Quantum bond vibrations in a C₁₈H₁₄⁺ skeleton with one four-membered ring and two six-membered rings

In a Su–Schrieffer–Heeger model without Coulomb terms, 17 π electrons in all, each of spin ½, move on 18 carbon atoms, bonded along 1–2–3–4–5–6–7–8–9–10–11–12–5, 6–11, 7–16–15–14–13–8, 15–17–18. The one-electron matrix h has −t on each of the 20 bonds, and each t is the coordinate of its own untruncated oscillator, with the potential (t − 1)²/κ and the quantum ω. In units of an unstrained bond's hopping, κ = 0.6 and ω = 0.05. Enclose the ground energy E, counted from the free oscillators' zero-point energy.

Bounds are rounded outwards (lower ones down, upper ones up), and both terms of a bond's energy are rounded so as to lower it. The tables' gaps come from the printed numbers.

At t = 1, det(x + h) = x¹⁸ − 20x¹⁶ + 160x¹⁴ − 666x¹² + 1569x¹⁰ − 2126x⁸ + 1603x⁶ − 609x⁴ + 90x² − 1. The occupied Hückel levels are −2.534, −2.102, −1.734, −1.555, −1.261, −1.069, −0.809, −0.582, −0.110, the last singly, which before rounding give −23.400. A Lewis structure that doubles 1–2, 3–4, 5–12, 6–11, 7–16, 8–13, 9–10, 14–15, at t = 1.6, gives E ≤ −8·2.6 = −20.8.

At any geometry the electrons' energy is at least −tr|X| − μ, with X = h − μ, and tr|X| ≤ tr(A + XA⁻¹X)/2 for every matrix A > 0. That is quadratic in the t's, so H lies above a set of softened harmonic oscillators. For μ = 0 and a diagonal A, each atom adds −A/2. A bond gains −ct², with c the mean of 1/A on its two atoms, and its ground energy is −c/(1 − κc) + (ω/2)(√(1 − κc) − 1).
A = 2.1, as in McClelland's bound, gives E ≥ −18·1.05 − 20(0.6667 + 0.0039) = −32.312. Better, take A = 1.5 on the two atoms with one bond, 2 on the ten atoms with two bonds and 2.4 on the six atoms with three bonds:
two bonds of type 1–2: c = 7/12, 1 − κc = 13/20, energy −0.8975 − 0.0049
four bonds of type 2–2: c = 1/2, 1 − κc = 7/10, energy −0.7143 − 0.0041
ten bonds of type 2–3: c = 11/24, 1 − κc = 29/40, energy −0.6322 − 0.0038
four bonds of type 3–3: c = 5/12, 1 − κc = 3/4, energy −0.5556 − 0.0034
So E ≥ −(2·1.5 + 10·2 + 6·2.4)/2 − 2·0.9024 − 4·0.7184 − 10·0.636 − 4·0.559 = −31.9744.

From above, relaxing the bonds to t = 1 + κp, with p the bond order, moves the levels to −3.33, −2.80, −2.38, −2.11, −1.73, −1.53, −1.19, −0.89, −0.26, at an elastic cost of 4.410. From the unrounded levels, that determinant gives E ≤ −27.772, and mixing in states with one phonon and one electron–hole pair gives E ≤ −27.804 (30 ms). The tables give upper minus lower bound relative to the upper bound's gain over Hückel, here 4.404. The choice A = |X|, with μ at the Fermi level, makes the inequality exact at one geometry, but here μ lies on the half-filled level, so |X| is singular. The first two rows are worked above, and the last bound is a separate certificate with a full matrix A.
A | E ≥ | gap
a number | −32.312 | 102%
by number of bonds | −31.9744 | 95%
optimized (0.1 s) | −28.089 | 6.5%

The optimized A leaves frequencies of 0.06 to 0.87 times ω. Against the determinant it loses 0.317, 52% of that in the potential's minimum and 48% in zero-point energy, while the phonon admixture gains 0.032. Uncertified:
bonds | relaxed t | mean t in the lower bound
1–2 | 1.53 | 1.53
2–3 | 1.27 | 1.27
3–4 | 1.45 | 1.45
4–5 | 1.32 | 1.32
5–6 | 1.16 | 1.19
5–12 | 1.39 | 1.35
6–7 | 1.35 | 1.33
6–11 | 1.31 | 1.29
7–8 | 1.29 | 1.30
7–16, 14–15 | 1.32 | 1.33
8–9 | 1.33 | 1.32
8–13 | 1.33 | 1.33
9–10 | 1.42 | 1.43
10–11 | 1.36 | 1.35
11–12 | 1.22 | 1.25
13–14 | 1.44 | 1.44
15–16 | 1.41 | 1.41
15–17 | 1.21 | 1.21
17–18 | 1.56 | 1.56

one change | range of relaxed t | E ≥, optimized A | E ≤ | gap
ω = 0.03 | as above | −28.028 | −27.791 | 5.4%
ω = 0.3 | as above | −28.793 | −27.937 | 19%
ω = 0.5 | as above | −29.291 | −28.023 | 27%
ω = 1 | as above | −30.414 | −28.190 | 46%
κ = 0.1 | 1.03 to 1.09 | −24.204 | −24.130 | 10%
κ = 0.2 | 1.06 to 1.18 | −24.979 | −24.861 | 8.1%
κ = 0.3 | 1.08 to 1.28 | −25.752 | −25.595 | 7.2%
κ = 1.2 | 1.29 to 2.14 | −32.851 | −32.264 | 6.6%
κ = 1.5 | 1.35 to 2.43 | −35.264 | −34.513 | 6.8%